# A lower bound from separate bonds, with squares for the couplings between them: one C–H σ bond and one C–S σ bond of thioformaldehyde

Thioformaldehyde (CH₂S, SMILES C=S). Bond lengths in Å: C–S 1.60; C–H4 1.08. We keep 4 electrons in 4 atom-centred combinations of RHF/cc-pVDZ orbitals, and freeze the other 20. They are 1 = sp(C→S), 2 = sp(S→C), 3 = sp(C→H4), 4 = s(H4). Only the Coulomb integrals (pp|qq) and the larger exchange integrals (pq|pq) are kept, and the mean field of the others is included in h.

H = Σ h_pq E_pq + ½ Σ (pq|rs) (E_pq E_rs − δ_qr E_ps), where E_pq = a†_p↑ a_q↑ + a†_p↓ a_q↓. It is defined by these rounded integrals, in units of 10 millihartree, with h_pq = h_qp and (pq|rs) = (qp|rs) = (rs|pq). Any others are zero.
h11 = −212, h22 = −151, h33 = −203, h44 = −151, h12 = −45, h13 = −8, h14 = −3, h23 = −3, h24 = −8, h34 = −41
(11|11) = 81, (11|22) = 46, (11|33) = 63, (11|44) = 36, (22|22) = 61, (22|33) = 34, (22|44) = 24, (33|33) = 82, (33|44) = 50, (44|44) = 80
(13|13) = 6

Proved bounds are rounded outwards, the gaps between them come from the printed numbers, and a number after “at most” is rounded up. Means, estimates and other approximate numbers below are rounded one at a time, so a list of them can miss its exact total in the last digit, and one that shows as zero may just be small. The bounds and gains that are used to compare choices come from unrounded coefficients, so a proof with rounded ones can differ from them. Choices that are combined are tuned again together, so their gains do not simply add.

The aim is to bound the lowest energy E of 4 electrons from below, while solving nothing larger than two orbitals. Write E12 for E_pq with p = 1 and q = 2, n1 = E11, T12 = E12 + E21, d1 = n1 (n1 − 1)/2 for double occupation, and |X|² = X†X.

An exchange integral K = (pq|pq) contributes −½ K n_p n_q − 2K S_p·S_q + K P_pq to H, where S_p is the spin in orbital p and P_pq = (E_pq² + E_qp²)/2 moves a pair. Between fragments, count its first term as part of the Coulomb repulsion.

## Choosing the fragments

Keep together pairs of orbitals that form bonds in the Hartree–Fock state, and give each fragment the number of electrons that it has there, rounded:
A: orbitals 1 and 2, joined by h12 = −45, with two electrons
B: orbitals 3 and 4, joined by h34 = −41, with two electrons
Solving each bond in the mean field of the rest gives occupations near m = (1.1, 0.9, 1.1, 0.9). The potential that these put on each orbital from the other fragments is (98.4, 59, 96.6, 61.2). Measure each fragment's excess of electrons Q, and each bond's dipole D, from them:
QA = n1 + n2 − 2, QB = n3 + n4 − 2
DA = (n1 − n2)/2 − 0.1, DB = (n3 − n4)/2 − 0.1

Then, with the mean field's double counting as the constant,
H = −161.34 + HA + HB + W − 8 T13 − 3 T14 − 3 T23 − 8 T24 − 12 S1·S3 + 6 P13
HA = −113.6 n1 − 92 n2 + 81 d1 + 61 d2 + 46 n1 n2 − 45 T12
HB = −106.4 n3 − 89.8 n4 + 82 d3 + 80 d4 + 50 n3 n4 − 41 T34
W = 38.5 QA QB + 17 QA DB + 19 QB DA + 14 DA DB

## A trial state

Each bond's lowest singlet comes from a 3 × 3 matrix. With the electrons created in the order of their orbitals, up before down, the fragments' states are close to
φA = 49|20⟩ + 50|↑↓⟩ − 50|↓↑⟩ + 39|02⟩, with ⟨HA⟩ ≈ −238.52 and ⟨DA²⟩ ≈ 0.43
φB = 49|20⟩ + 50|↑↓⟩ − 50|↓↑⟩ + 35|02⟩, with ⟨HB⟩ ≈ −215.15 and ⟨DB²⟩ ≈ 0.40
From the unrounded means, their product Φ has an energy of about −615.01. Mixing in a little of what the couplings do to it, in amounts that are tuned numerically with the whole of H, gives
ψ = (1 − 0.07 DA DB + 0.02 E13 + 0.02 E24 + 0.02 E31 + 0.01 E41 + 0.02 E42) Φ
and summing exactly over its determinants shows that E ≤ −615.19.

## A first bound

Each T lies between −2 and 2, so the hops between fragments contribute at least −44. Each P_pq − 2 S_p·S_q is at least −1, as its two parts act on different occupations, so the exchange contributes at least −6. W has only cross terms, and since 2xy ≥ −x² − y², it becomes a sum of squares once enough of each Q² and D² is added. What is added is subtracted from that fragment's Hamiltonian. The amounts are tuned numerically. A Q² costs nothing so long as the fragment still prefers its own number of electrons, but a D² costs its mean value, so the tuning keeps those small.

Completing squares exactly, with the last Q eliminated, confirms that
W + 46.3 QA² + 47.2 QB² + 9.9 DA² + 10.1 DB² ≥ 0.
Subtract from each fragment's Hamiltonian all the terms that were added for it to complete squares, and also μQ, with μ = −15, which changes nothing as the Q add up to zero. Its lowest levels with each number of electrons, rounded down, are then these.

| fragment | 0 | 1 | 2 | 3 | 4 |
| --- | --- | --- | --- | --- | --- |
| A | −215.30 | −212.74 | −242.90 | −224.28 | −240.50 |
| B | −218.91 | −204.57 | −219.38 | −189.61 | −189.31 |

Adding the lowest of each gives E ≥ −161.34 − 44 − 6 − 242.9 − 219.38 = −673.62.

The lower bound is at most 58.43 below the upper bound. Evaluating each nonnegative part in ψ shows where that slack lies.

| part | slack |
| --- | --- |
| the bound on the hops | 43.97 |
| the bound on the exchange | 6.00 |
| the quadratic form | 8.00 |
| fragment A, above its lowest level | 0.20 |
| fragment B, above its lowest level | 0.24 |
| rounding of the total and of the rows above | 0.02 |

## What to improve

The couplings lower the energy from Φ to ψ by only about 0.18, as they act at second order, while this bound pays for them at first order. The cure is to use squares whose large part gives zero on Φ.

For the hops, it may help to use each bond's bonding and antibonding orbitals, which are nearly full and nearly empty unless the bond is stretched. Name them after the bond, with a star for antibonding. Before normalizing, simple ones are
A = (1, 1) and A* = (1, −1) on orbitals 1 and 2, with ⟨nA*⟩ ≈ 0.01 in φA
B = (1, 1) and B* = (1, −1) on orbitals 3 and 4, with ⟨nB*⟩ ≈ 0.03 in φB
Between the normalized orbitals, the hops are
−11 T(A, B) − 5 T(A*, B*)

With the best coefficients, better squares would gain this much (computed, not proved).

| better squares for | gain |
| --- | --- |
| the hops as they stand | 21.89 |
| the hops in terms of bonding and antibonding orbitals | 43.31 |
| the exchange | 4.87 |
| the dipoles | 8.15 |

Combined with the exchange and the dipoles, the two ways of treating the hops would gain about 38.88 and 56.63 in all, when tuned together. Treat the hops in terms of bonding and antibonding orbitals, the exchange and the dipoles.

Besides rounding, two things can make a proof fall short: its tuning leaves safety margins, and it doesn't split a coupling between two fragments if either unrounded part would be under a fifth of it.

## Squares for the hops that Pauli's principle blocks

A hop τ T between two nearly full orbitals p and q can hardly act. Summing over spin, |α a_p† − τ a_q†|²/α = τ T_pq + α (2 − n_p) + (τ²/α)(2 − n_q), in which both new terms nearly vanish on Φ. Between two nearly empty orbitals, use |α a_p + τ a_q|²/α in the same way. With α tuned, and rounding up,
−11 T(A, B) + 13.4(2 − nA) + 9.03(2 − nB) ≥ 0
−5 T(A*, B*) + 5.83 nA* + 4.29 nB* ≥ 0

## Squares for the exchange

The spin S_p of one orbital in a bond turns the bond's singlet into its triplet. So does the anti-Hermitian spin current S_pq − S_qp, where S_pq = ½ a_p† σ a_q with σ the Pauli matrices. A combination Y of the two annihilates the singlet if, apart from its sign, the current's coefficient is the covalent amplitude divided by the sum of the ionic ones. Rounding that gives
Y1 = S1 − 0.57(S12 − S21)
Y3 = S3 − 0.6(S34 − S43)

For a spin S_r in another fragment, summing over components, |α Y_p + ½ τ S_r|²/α = τ S_p·S_r + α |Y_p|² + (τ²/4α) S_r², and α can grow until an excited level of p's fragment comes down to its ground state. With tuned values, and rounding up,
−4 S1·S3 + 21|Y1|² + 0.2 S3² ≥ 0
−8 S1·S3 + 39|Y3|² + 0.42 S1² ≥ 0

Removing a pair from orbital p, with b_p = a_p↓ a_p↑, either starts from Q > 0 in its fragment or ends at Q < −1. With brackets for the projectors on these, and e_p = 1 − n_p + d_p for an empty orbital, the squares |α b_p [Q > 0] + τ b_q|²/α + |α′ b_p† [Q < −1] + τ b_q†|²/α′ give, after rounding up,
3 P13 + 34 d1 [QA > 0] + 0.27 d3 + 45 e1 [QA < −1] + 0.2 e3 ≥ 0
3 P13 + 48 d3 [QB > 0] + 0.19 d1 + 48 e3 [QB < −1] + 0.19 e1 ≥ 0

## Squares for the dispersion

Give half of each product of two dipoles to each of its bonds. The terms of W with a dipole are then Σ D V, where the fields are
VA = 19 QB + 7 DB
VB = 17 QA + 7 DA
D doesn't vanish on a bond's state φ, but the anti-Hermitian current E_pq − E_qp excites φ in nearly the same way. So R = D + y (E_pq − E_qp) nearly annihilates it, when y minimizes the length of Rφ:
RA = DA − 0.44(E12 − E21), with ⟨|RA|²⟩ ≈ 0.000 in φA
RB = DB − 0.41(E34 − E43), with ⟨|RB|²⟩ ≈ 0.002 in φB
The current drops out of the cross term of the square w |R + V/2w|² = w |R|² + D V + V²/4w, because it commutes with V. That replaces D V by −V²/4w, a polarization energy, and subtracts w |R|² from the bond's Hamiltonian. So w can grow until that brings one of the bond's other levels down to φ. Tuning all the coefficients together gives w = 30 for A and w = 25.2 for B. What is left of W is its terms with two Q, which we call W′.

## The improved bound

Completing squares exactly, with the last Q eliminated, confirms that
W′ − VA²/120 − VB²/100.8 + 34 QA² + 29.6 QB² + 0.7 DA² + 0.6 DB² ≥ 0.
Subtract from each fragment's Hamiltonian all the terms that were added for it to complete squares, and also μQ, with μ = −15, which changes nothing as the Q add up to zero. Its lowest levels with each number of electrons, rounded down, are then these.

| fragment | 0 | 1 | 2 | 3 | 4 |
| --- | --- | --- | --- | --- | --- |
| A | −238.30 | −222.35 | −239.53 | −238.74 | −237.36 |
| B | −214.92 | −215.99 | −216.12 | −214.72 | −175.91 |

Adding the lowest of each gives E ≥ −161.34 − 239.53 − 216.12 = −616.99.

The lower bound is at most 1.80 below the upper bound. Evaluating each nonnegative part in ψ shows where that slack lies.

| part | slack |
| --- | --- |
| the squares for T(A, B) | 0.41 |
| the squares for T(A*, B*) | 0.20 |
| the squares for S1·S3 | 0.27 |
| the squares for P13 | 0.19 |
| the square with RA | 0.05 |
| the square with RB | 0.13 |
| the quadratic form | 0.17 |
| fragment A, above its lowest level | 0.21 |
| fragment B, above its lowest level | 0.18 |
| rounding of the total and of the rows above | −0.01 |

## Result

So −616.99 ≤ E ≤ −615.19 is proved for this Hamiltonian. The window is 1.80 wide (about 18 millihartree). Diagonalizing in floating point gives E ≈ −615.27, which isn't part of the proof.

# The same method for 7 electrons in 7 orbitals of H₃C···CH₃···CH=CH₂ with C1 1.62 Å from C5 and 2.72 Å from C9

The reacting complex H₃C···CH₃···CH=CH₂, with C1 1.62 Å from C5 and 2.72 Å from C9, in a straight line. Bond lengths in Å: C9–C10 1.32; C9–H11 1.08. We keep 7 electrons in 7 atom-centred combinations of ROHF/6-31G orbitals of the doublet, and freeze the other 26. They are 1 = sp(C9→H11), 2 = s(H11), 3 = sp(C1→C5), 4 = sp(C5→C1), 5 = p(C9), 6 = p(C10), 7 = sp(C9). Only the Coulomb integrals (pp|qq) and the larger exchange integrals (pq|pq) are kept, and the mean field of the others is included in h. Off-diagonal elements of h that are smaller than 20 millihartree are dropped.

H = Σ h_pq E_pq + ½ Σ (pq|rs) (E_pq E_rs − δ_qr E_ps), where E_pq = a†_p↑ a_q↑ + a†_p↓ a_q↓. It is defined by these rounded integrals, in units of 5 millihartree, with h_pq = h_qp and (pq|rs) = (qp|rs) = (rs|pq). Any others are zero.
h11 = −550, h22 = −413, h33 = −344, h44 = −299, h55 = −499, h66 = −362, h77 = −504, h12 = −86, h17 = −18, h27 = 9, h34 = −70, h37 = 14, h56 = −30
(11|11) = 165, (11|22) = 100, (11|33) = 36, (11|44) = 25, (11|55) = 124, (11|66) = 62, (11|77) = 114, (22|22) = 164, (22|33) = 29, (22|44) = 22, (22|55) = 75, (22|66) = 46, (22|77) = 68, (33|33) = 152, (33|44) = 90, (33|55) = 36, (33|66) = 28, (33|77) = 42, (44|44) = 151, (44|55) = 26, (44|66) = 21, (44|77) = 29, (55|55) = 123, (55|66) = 66, (55|77) = 108, (66|66) = 121, (66|77) = 63, (77|77) = 124
(15|15) = 16, (17|17) = 11, (57|57) = 9

The aim is to bound the lowest energy E of 7 electrons from below, while solving nothing larger than two orbitals.

## Choosing the fragments

Keep together pairs of orbitals that form bonds in the Hartree–Fock state, and give each fragment the number of electrons that it has there, rounded:
A: orbitals 1 and 2, joined by h12 = −86, with two electrons
B: orbitals 3 and 4, joined by h34 = −70, with two electrons
C: orbitals 5 and 6, joined by h56 = −30, with two electrons
F: orbital 7, with one electron
Solving each bond in the mean field of the rest gives occupations near m = (1.1, 0.9, 1, 1, 1, 1, 1). The potential that these put on each orbital from the other fragments is (347.5, 240, 171.7, 123.3, 360.6, 221.6, 418.05). Measure each fragment's excess of electrons Q, and each bond's dipole D, from them:
QA = n1 + n2 − 2, QB = n3 + n4 − 2, QC = n5 + n6 − 2, QF = n7 − 1
DA = (n1 − n2)/2 − 0.1, DB = (n3 − n4)/2, DC = (n5 − n6)/2

Then, with the mean field's double counting as the constant,
H = −946.75 + HA + HB + HC + HF + W − 18 T17 + 9 T27 + 14 T37 − 32 S1·S5 + 16 P15 − 22 S1·S7 + 11 P17 − 18 S5·S7 + 9 P57
HA = −202.5 n1 − 173 n2 + 165 d1 + 164 d2 + 100 n1 n2 − 86 T12
HB = −172.3 n3 − 175.7 n4 + 152 d3 + 151 d4 + 90 n3 n4 − 70 T34
HC = −138.4 n5 − 140.4 n6 + 123 d5 + 121 d6 + 66 n5 n6 − 30 T56
HF = −85.95 n7 + 124 d7
W = 28 QA QB + 74.75 QA QC + 88.25 QA QF + 9 QA DB + 41.5 QA DC + 27.75 QB QC + 35.5 QB QF + 5 QB DA + 6.5 QB DC + 83.25 QC QF + 28.5 QC DA + 8.5 QC DB + 40.5 QF DA + 13 QF DB + 40.5 QF DC + 4 DA DB + 25 DA DC + 3 DB DC

## A trial state

Each bond's lowest singlet comes from a 3 × 3 matrix. With the electrons created in the order of their orbitals, up before down, the fragments' states are close to
φA = 48|20⟩ + 50|↑↓⟩ − 50|↓↑⟩ + 36|02⟩, with ⟨HA⟩ ≈ −419.90 and ⟨DA²⟩ ≈ 0.41
φB = 39|20⟩ + 50|↑↓⟩ − 50|↓↑⟩ + 41|02⟩, with ⟨HB⟩ ≈ −370.62 and ⟨DB²⟩ ≈ 0.39
φC = 31|20⟩ + 50|↑↓⟩ − 50|↓↑⟩ + 33|02⟩, with ⟨HC⟩ ≈ −251.04 and ⟨DC²⟩ ≈ 0.29
φF = |↑⟩, with ⟨HF⟩ ≈ −85.95
From the unrounded means, their product Φ has an energy of about −2074.27. Mixing in a little of what the couplings do to it, in amounts that are tuned numerically with the whole of H, gives
ψ = (1 − 0.07 DA DC + 0.12 E17 − 0.07 E27 − 0.06 E37 + 0.03 E47 + 0.07 E71 + 0.02 E72 − 0.07 E73 − 0.03 E74) Φ
and summing exactly over its determinants shows that E ≤ −2078.81.

## A first bound

Each T lies between −2 and 2, so the hops between fragments contribute at least −82. Each P_pq − 2 S_p·S_q is at least −1, as its two parts act on different occupations, so the exchange contributes at least −36.

Completing squares exactly, with the last Q eliminated, confirms that
W + 99.6 QA² + 85.9 QB² + 58 QC² + 49.7 QF² + 15.9 DA² + 1.6 DB² + 26.2 DC² ≥ 0.
Subtract from each fragment's Hamiltonian all the terms that were added for it to complete squares, and also μQ, with μ = −13, which changes nothing as the Q add up to zero. Its lowest levels with each number of electrons, rounded down, are then these.

| fragment | 0 | 1 | 2 | 3 | 4 |
| --- | --- | --- | --- | --- | --- |
| A | −424.56 | −391.49 | −426.52 | −376.42 | −394.56 |
| B | −369.60 | −343.33 | −371.26 | −333.84 | −350.60 |
| C | −258.00 | −246.97 | −259.77 | −245.82 | −255.60 |
| F | −62.70 | −85.95 | −84.60 | none | none |

Adding the lowest of each gives E ≥ −946.75 − 82 − 36 − 426.52 − 371.26 − 259.77 − 85.95 = −2208.25.

The lower bound is at most 129.44 below the upper bound.

| part | slack |
| --- | --- |
| the bound on the hops | 73.74 |
| the bound on the exchange | 36.10 |
| the quadratic form | 16.37 |
| fragment A, above its lowest level | 1.28 |
| fragment B, above its lowest level | 0.30 |
| fragment C, above its lowest level | 1.15 |
| fragment F, above its lowest level | 0.49 |
| rounding of the total and of the rows above | 0.01 |

## What to improve

The couplings lower the energy from Φ to ψ by only about 4.54, as they act at second order, while this bound pays for them at first order.

For the hops, it may help to use each bond's bonding and antibonding orbitals, which are nearly full and nearly empty unless the bond is stretched. Before normalizing, simple ones are
A = (1, 1) and A* = (1, −1) on orbitals 1 and 2, with ⟨nA*⟩ ≈ 0.02 in φA
B = (1, 1) and B* = (1, −1) on orbitals 3 and 4, with ⟨nB*⟩ ≈ 0.02 in φB
C = (1, 1) and C* = (1, −1) on orbitals 5 and 6, with ⟨nC*⟩ ≈ 0.09 in φC
Between the normalized orbitals, the hops are
−(9/√2) T(A, 7) − (27/√2) T(A*, 7) + (14/√2) T(B, 7) + (14/√2) T(B*, 7)

With the best coefficients, better squares would gain this much (computed, not proved).

| better squares for | gain |
| --- | --- |
| the hops as they stand | 45.07 |
| the hops in terms of bonding and antibonding orbitals | 44.84 |
| the exchange | 24.93 |
| the dipoles | 14.71 |

Combined with the exchange and the dipoles, the two ways of treating the hops would gain about 85.08 and 84.50 in all, when tuned together. Treat the hops as they stand, the exchange and the dipoles.

## Squares for the charge transfer

Let [Q > 0] and [Q < 0] project on too many and too few electrons in the fragment of orbital p. Removing an electron from p either starts from Q > 0 or ends at Q < 0, so, summing over spin,
|α a_p [Q > 0] + τ a_q|²/α + |α′ a_p† [Q < 0] − τ a_q†|²/α′ = τ T_pq + α n_p [Q > 0] + (τ²/α) n_q + α′ (2 − n_p) [Q < 0] + (τ²/α′)(2 − n_q).
The terms with α and α′ act only on ionized fragments, whose levels have room to come down. A hop's coefficient can be split into a part τ for each of its ends, to use the room in both fragments. With tuned values, and rounding up,
−18 T17 + 37.4 n1 [QA > 0] + 8.67 n7 + 33.3(2 − n1) [QA < 0] + 9.73(2 − n7) ≥ 0
7 T27 + 17 n2 [QA > 0] + 2.89 n7 + 10.7(2 − n2) [QA < 0] + 4.58(2 − n7) ≥ 0
2 T27 + 2.6 n7 [QF > 0] + 1.54 n2 + 4.7(2 − n7) [QF < 0] + 0.86(2 − n2) ≥ 0
14 T37 + 77 n3 [QB > 0] + 2.55 n7 + 61.8(2 − n3) [QB < 0] + 3.18(2 − n7) ≥ 0

## Squares for the exchange

The spin S_p of one orbital in a bond turns the bond's singlet into its triplet. So does the anti-Hermitian spin current S_pq − S_qp, where S_pq = ½ a_p† σ a_q with σ the Pauli matrices. A combination Y of the two annihilates the singlet if, apart from its sign, the current's coefficient is the covalent amplitude divided by the sum of the ionic ones. Rounding that gives
Y1 = S1 − 0.6(S12 − S21)
Y5 = S5 − 0.78(S56 − S65)

With tuned values, and rounding up,
−32 S1·S5 + 31.4|Y1|² + 8.16 S5² ≥ 0
−22 S1·S7 + 23.2|Y1|² + 5.22 S7² ≥ 0
−18 S5·S7 + 18.8|Y5|² + 4.31 S7² ≥ 0

Removing a pair from orbital p, with b_p = a_p↓ a_p↑, either starts from Q > 0 in its fragment or ends at Q < −1. With brackets for the projectors on these, and e_p = 1 − n_p + d_p for an empty orbital, the squares |α b_p [Q > 0] + τ b_q|²/α + |α′ b_p† [Q < −1] + τ b_q†|²/α′ give
12 P15 + 17.1 d1 [QA > 0] + 8.43 d5 + 68 e1 [QA < −1] + 2.12 e5 ≥ 0
4 P15 + 11 d5 [QC > 0] + 1.46 d1 + 8.8 e5 [QC < −1] + 1.82 e1 ≥ 0
11 P17 + 15.2 d1 [QA > 0] + 7.97 d7 + 47 e1 [QA < −1] + 2.58 e7 ≥ 0
9 P57 + 20 d5 [QC > 0] + 4.05 d7 + 18.2 e5 [QC < −1] + 4.46 e7 ≥ 0

## Squares for the dispersion

The terms of W with a dipole are then Σ D V, where the fields are
VA = 5 QB + 28.5 QC + 40.5 QF + 2 DB + 12.5 DC
VB = 9 QA + 8.5 QC + 13 QF + 2 DA + 1.5 DC
VC = 41.5 QA + 6.5 QB + 40.5 QF + 12.5 DA + 1.5 DB
D doesn't vanish on a bond's state φ, but the anti-Hermitian current E_pq − E_qp excites φ in nearly the same way. So R = D + y (E_pq − E_qp) nearly annihilates it, when y minimizes the length of Rφ:
RA = DA − 0.41(E12 − E21), with ⟨|RA|²⟩ ≈ 0.001 in φA
RB = DB − 0.4(E34 − E43), with ⟨|RB|²⟩ ≈ 0.000 in φB
RC = DC − 0.32(E56 − E65), with ⟨|RC|²⟩ ≈ 0.000 in φC
Tuning all the coefficients together gives w = 107 for A, w = 41.6 for B and w = 58.2 for C.

## The improved bound

Completing squares exactly, with the last Q eliminated, confirms that
W′ − VA²/428 − VB²/166.4 − VC²/232.8 + 42.7 QA² + 2.6 QB² + 45.8 QC² + 51.5 QF² + 2.9 DA² + 0.4 DB² + 1.6 DC² ≥ 0.
Subtract from each fragment's Hamiltonian all the terms that were added for it to complete squares, and also μQ, with μ = −21, which changes nothing as the Q add up to zero. Its lowest levels with each number of electrons, rounded down, are then these.

| fragment | 0 | 1 | 2 | 3 | 4 |
| --- | --- | --- | --- | --- | --- |
| A | −420.44 | −423.30 | −424.40 | −423.43 | −297.54 |
| B | −176.00 | −369.99 | −370.81 | −369.30 | −155.40 |
| C | −254.32 | −254.92 | −257.36 | −255.93 | −230.23 |
| F | −123.92 | −124.70 | −123.84 | none | none |

Adding the lowest of each gives E ≥ −946.75 − 424.4 − 370.81 − 257.36 − 124.7 = −2124.02.

The lower bound is at most 45.21 below the upper bound.

| part | slack |
| --- | --- |
| the squares for T17 | 14.87 |
| the squares for T27 | 9.57 |
| the squares for T37 | 4.10 |
| the squares for S1·S5 | 4.44 |
| the squares for P15 | 2.32 |
| the squares for S1·S7 | 3.87 |
| the squares for P17 | 0.37 |
| the squares for S5·S7 | 3.14 |
| the squares for P57 | 0.13 |
| the square with RA | 0.21 |
| the square with RB | 0.04 |
| the square with RC | 0.18 |
| the quadratic form | 1.52 |
| fragment A, above its lowest level | 0.31 |
| fragment B, above its lowest level | 0.09 |
| fragment C, above its lowest level | 0.02 |
| fragment F, above its lowest level | 0.03 |

## Result

So −2124.02 ≤ E ≤ −2078.81 is proved for this Hamiltonian. The window is 45.21 wide (about 226 millihartree). Diagonalizing in floating point gives E ≈ −2080.48, which isn't part of the proof.